Local energies for the Bose–Hubbard model on a bow tie

The bonds ⟨ij⟩ are 1–2, 1–3, 2–3, 3–4, 3–5, 4–5. N bosons have H = −Σ t(bᵢ†bⱼ + bⱼ†bᵢ) + Σ U nᵢ(nᵢ − 1)/2. Enclose the lowest eigenvalue E₀ for
  (a) N = 3; t = 1; U = 4
  (b) N = 3; t = 1; U = 12
  (c) N = 3; t = 2; U = 3

Bounds are rounded outwards (lower ones down, upper ones up). Percentages come from the rounded numbers as printed.

(a) Use the symmetric wavefunction ψ of the N positions, labelled by the sites' occupations. A hop from a site with n bosons then carries a factor n. No off-diagonal element is positive, so by Perron–Frobenius some ground state is nonnegative and has every symmetry. Up to the site permutations (1 4 2 5) and (1 2), the amplitudes (with their weights) are ψ₁ on 30000 (4), ψ₂ on 21000 (12), ψ₃ on 20100 (12), ψ₄ on 20010 (24), ψ₅ on 11100 (12), ψ₆ on 11010 (24), ψ₇ on 10200 (12), ψ₈ on 10110 (24), ψ₉ on 00300 (1). The weight w counts the configurations that share an amplitude, times N!/Π nᵢ!. H is symmetric for the squared norm Σ wψ², and ⟨H⟩ = Σ wψ(Hψ)/Σ wψ². On the amplitudes, H acts as
  (Hψ)₁ = 12ψ₁ − 3ψ₂ − 3ψ₃
  (Hψ)₂ = −ψ₁ + 2ψ₂ − ψ₃ − 2ψ₅
  (Hψ)₃ = −ψ₁ − ψ₂ + 4ψ₃ − 2ψ₄ − 2ψ₅ − 2ψ₇
  (Hψ)₄ = −ψ₃ + 3ψ₄ − 2ψ₆ − 2ψ₈
  (Hψ)₅ = −2ψ₂ − 2ψ₃ − 2ψ₆ − 2ψ₇
  (Hψ)₆ = −2ψ₄ − ψ₅ − ψ₆ − 2ψ₈
  (Hψ)₇ = −2ψ₃ − 2ψ₅ + 3ψ₇ − 4ψ₈ − ψ₉
  (Hψ)₈ = −2ψ₄ − 2ψ₆ − 2ψ₇ − 2ψ₈
  (Hψ)₉ = −12ψ₇ + 12ψ₉
The row sums are 6, −2, −4, −2, −8, −6, −6, −8, 0, so E₀ ≥ −8 (Gershgorin).

For any positive ψ, the lowest level is a weighted average of the entry-by-entry ratios Hψ/ψ, as the overlap of ψ with that nonnegative ground state shows. So the least ratio is a lower bound (Barta), while ⟨H⟩ is an upper bound. ψ = (1, 2, 3, 3, 5, 5, 5, 6, 4) gives Hψ = (−3, −10, −17, −16, −30, −28, −29, −38, −12), with ratios of about −3, −5, −5.67, −5.33, −6, −5.6, −5.8, −6.33, −3. The least gives E₀ ≥ −19/3 ≥ −6.3334, and ⟨H⟩ = (−12 − 240 − 612 − 1152 − 1800 − 3360 − 1740 − 5472 − 48)/(4 + 48 + 108 + 216 + 300 + 600 + 300 + 864 + 16) = −3609/614 ≤ −5.8778.

ψ = (3, 5, 8, 8, 14, 14, 14, 18, 10) gives Hψ = (−3, −29, −48, −48, −82, −80, −84, −108, −48), with ratios of about −1, −5.8, −6, −6, −5.86, −5.71, −6, −6, −4.8. The least gives E₀ ≥ −6, and ⟨H⟩ = (−36 − 1740 − 4608 − 9216 − 13776 − 26880 − 14112 − 46656 − 480)/(36 + 300 + 768 + 1536 + 2352 + 4704 + 2352 + 7776 + 100) = −1728/293 ≤ −5.8976.

Hence −6 ≤ E₀ ≤ −5.8976, a gap of 1.7% of the trial energy's depth below the best unsymmetrized configuration (at 0). Numerically (uncertified) E₀ ≈ −5.9029, so the lower bound has 95% of the slack.

(b) Now
  (Hψ)₁ = 36ψ₁ − 3ψ₂ − 3ψ₃
  (Hψ)₂ = −ψ₁ + 10ψ₂ − ψ₃ − 2ψ₅
  (Hψ)₃ = −ψ₁ − ψ₂ + 12ψ₃ − 2ψ₄ − 2ψ₅ − 2ψ₇
  (Hψ)₄ = −ψ₃ + 11ψ₄ − 2ψ₆ − 2ψ₈
  (Hψ)₅ = −2ψ₂ − 2ψ₃ − 2ψ₆ − 2ψ₇
  (Hψ)₆ = −2ψ₄ − ψ₅ − ψ₆ − 2ψ₈
  (Hψ)₇ = −2ψ₃ − 2ψ₅ + 11ψ₇ − 4ψ₈ − ψ₉
  (Hψ)₈ = −2ψ₄ − 2ψ₆ − 2ψ₇ − 2ψ₈
  (Hψ)₉ = −12ψ₇ + 36ψ₉
The row sums are 30, 6, 4, 6, −8, −6, 2, −8, 24, so E₀ ≥ −8.

ψ = (1, 1, 1, 1, 3, 3, 2, 4, 1) gives Hψ = (30, 2, −2, −4, −14, −16, −3, −20, 12), with ratios of about 30, 2, −2, −4, −4.67, −5.33, −1.5, −5, 12. The least gives E₀ ≥ −16/3 ≥ −5.3334, and ⟨H⟩ = (120 + 24 − 24 − 96 − 504 − 1152 − 72 − 1920 + 12)/(4 + 12 + 12 + 24 + 108 + 216 + 48 + 384 + 1) = −3612/809 ≤ −4.4647.

ψ = (1, 2, 3, 4, 10, 13, 6, 16, 2) gives Hψ = (21, −4, −7, −17, −48, −63, −26, −78, 0), with ratios of about 21, −2, −2.33, −4.25, −4.8, −4.85, −4.33, −4.875, 0. The least gives E₀ ≥ −39/8 = −4.875, and ⟨H⟩ = (84 − 96 − 252 − 1632 − 5760 − 19656 − 1872 − 29952)/(4 + 48 + 108 + 384 + 1200 + 4056 + 432 + 6144 + 4) ≤ −4.7767.

Hence −4.875 ≤ E₀ ≤ −4.7767, a gap of 2.1% of the trial energy's depth below the best unsymmetrized configuration (at 0). Numerically E₀ ≈ −4.7924, so the lower bound has 84% of the slack.

(c) Now
  (Hψ)₁ = 9ψ₁ − 6ψ₂ − 6ψ₃
  (Hψ)₂ = −2ψ₁ − ψ₂ − 2ψ₃ − 4ψ₅
  (Hψ)₃ = −2ψ₁ − 2ψ₂ + 3ψ₃ − 4ψ₄ − 4ψ₅ − 4ψ₇
  (Hψ)₄ = −2ψ₃ + ψ₄ − 4ψ₆ − 4ψ₈
  (Hψ)₅ = −4ψ₂ − 4ψ₃ − 4ψ₆ − 4ψ₇
  (Hψ)₆ = −4ψ₄ − 2ψ₅ − 2ψ₆ − 4ψ₈
  (Hψ)₇ = −4ψ₃ − 4ψ₅ + ψ₇ − 8ψ₈ − 2ψ₉
  (Hψ)₈ = −4ψ₄ − 4ψ₆ − 4ψ₇ − 4ψ₈
  (Hψ)₉ = −24ψ₇ + 9ψ₉
The row sums are −3, −9, −13, −9, −16, −12, −17, −16, −15, so E₀ ≥ −17.

ψ = (2, 2, 3, 2, 3, 2, 4, 3, 4) gives Hψ = (−12, −24, −35, −24, −44, −30, −52, −44, −60), with ratios of about −6, −12, −11.67, −12, −14.67, −15, −13, −14.67, −15. The least gives E₀ ≥ −15, and ⟨H⟩ = (−96 − 576 − 1260 − 1152 − 1584 − 1440 − 2496 − 3168 − 240)/(16 + 48 + 108 + 96 + 108 + 96 + 192 + 216 + 16) = −429/32 ≤ −13.4062.

ψ = (6, 8, 12, 9, 15, 11, 19, 16, 20) gives Hψ = (−66, −104, −164, −123, −200, −152, −257, −220, −276), with ratios of about −11, −13, −13.67, −13.67, −13.33, −13.82, −13.53, −13.75, −13.8. The least gives E₀ ≥ −152/11 ≥ −13.8182, and ⟨H⟩ = (−1584 − 9984 − 23616 − 26568 − 36000 − 40128 − 58596 − 84480 − 5520)/(144 + 768 + 1728 + 1944 + 2700 + 2904 + 4332 + 6144 + 400) ≤ −13.6002.

Hence −13.8182 ≤ E₀ ≤ −13.6002, a gap of 1.6% of the trial energy's depth below the best unsymmetrized configuration (at 0). Numerically E₀ ≈ −13.6085, so the lower bound has 96% of the slack.